A one-dimensional cluster A₂B₂ with contact forces

The real line holds two bosons A of mass 1 and two bosons B of mass 1. H = Σpᵢ²/2mᵢ + Σgᵢⱼδ(xᵢ − xⱼ) over six pairs (ħ = 1), where g(AA) = −1, g(AB) = −1 and g(BB) = 0. Is A₂B₂ stable, and where is the bottom E of its spectrum?

Decimal bounds, including those on the margin of stability, are rounded outwards (lower ones down, upper ones up). Percentages come from the printed bounds.

A pair of reduced mass μ has the cusp exp(−κ|x|), with κ = −μg: κ(AA) = 1 × 1/2 = 1/2, κ(AB) = 1 × 1/2 = 1/2 and κ(BB) = 0 × 1/2 = 0. So A₂ is bound at −½ × 1/2 × 1 = −1/4 and AB is bound at −½ × 1/2 × 1 = −1/4.

Hall–Post: the internal kinetic energy is the sum of the pairs' relative ones with weights (mᵢ + mⱼ)/4, and each weight divides that pair's energy. That gives E ≥ −(1/4)/(1/2) − 4 × (1/4)/(1/2) = −5/2 = −2.5000.

Barta: E is at least the least Hψ/ψ of any positive ψ. The product ψ of the six cusps cancels every δ, and decays in each gap at the rate a = Σκ of the pairs spanning it. With vᵢ = −∂ᵢ ln ψ/mᵢ, the four orderings up to reflection have
ordering | a | v | Hψ/ψ = −Σ½mv² | probability
AABB | 3/2, 2, 1 | −3/2, −1/2, 1, 1 | −9/8 − 1/8 − 1/2 − 1/2 = −9/4 | 9/34
ABAB | 3/2, 3/2, 1 | −3/2, 0, 1/2, 1 | −9/8 − 1/8 − 1/2 = −7/4 | 6/17
ABBA | 3/2, 3/2, 3/2 | −3/2, 0, 0, 3/2 | −9/8 − 9/8 = −9/4 | 2/17
BAAB | 1, 3/2, 1 | −1, −1/2, 1/2, 1 | −1/2 − 1/8 − 1/8 − 1/2 = −5/4 | 9/34
The least value, in AABB and ABBA, proves E ≥ −9/4 = −2.2500. The probabilities go as 1/Πa, halved for ABBA and BAAB with no separate mirror image, and averaging gives E ≤ −123/68 ≤ −1.8088.

The v need not be a gradient. Squaring ∂ᵢ + mᵢvᵢ proves E ≥ −max Σ½mv² whenever the separation speeds of two neighbours, before and after their exchange, add up to at least −2g: 2 for AA, 2 for AB and 0 for BB. The optimum rounds to this, with v reversed and negated in mirror images.
ordering | v | Σ½mv²
AABB | −1.4, −0.4, 0.89, 0.89 | 1.8521
ABAB | −1.44, −0.2, 0.51, 1.15 | 1.8481
ABBA | −1.36, 0, 0, 1.36 | 1.8496
BAAB | −1.26, −0.5, 0.5, 1.26 | 1.8376
In ABAB, for instance, AB has 1.24 + 0.76 = 2 with BAAB, BA has 0.71 + 1.29 = 2 with AABB and AB has 0.64 + 1.36 = 2 with ABBA. Hence E ≥ −1.8521.

For an upper bound, let the rate in a gap depend freely on the two groups that it separates: a = 1.4 for A–AB₂, 1.1 for B–A₂B, 1.9 for A₂–B₂ and 1.6 for AB–AB.
ordering | probability | v | Σ½mv² | contacts Σga
AABB | 0.2933 | −1.4, −0.5, 0.8, 1.1 | 2.030 | −1.4 − 1.9 = −3.3
ABAB | 0.3483 | −1.4, −0.2, 0.5, 1.1 | 1.730 | −1.4 − 1.6 − 1.1 = −4.1
ABBA | 0.1368 | −1.4, −0.2, 0.2, 1.4 | 2.000 | −1.4 − 1.4 = −2.8
BAAB | 0.2216 | −1.1, −0.5, 0.5, 1.1 | 1.460 | −1.1 − 1.6 − 1.1 = −3.8
The unrounded entries give E ≤ −1.8259, and sums of 3, 8 and 24 such functions, with identical particles told apart and then symmetrized, give −1.8327, −1.8352 and −1.8356 (0.72 s).

Against E ≤ −1.8356, relative gaps are 36% for Hall–Post, 23% for Barta and 0.65% for the unrounded v, whose bound is −1.8475 (10 ms). Uncertified, the optimum's multipliers (and the trial state) give probability 0.343 (0.351) to ABAB, 0.317 (0.300) to AABB and 0.196 (0.214) to BAAB, the trial state's three likeliest orderings, while ⟨δ⟩ is 0.79 (0.78) for AA, 0.73 (0.72) for AB and 0.48 (0.51) for BB.

The same bound on the fragments gives thresholds of −1 for B + A₂B, at least −0.5359 for A + AB₂, −1/2 for AB + AB and −1/4 for A₂ + B₂. So A₂B₂ is stable, by at least 0.8356 and at most 0.8475, against B + A₂B.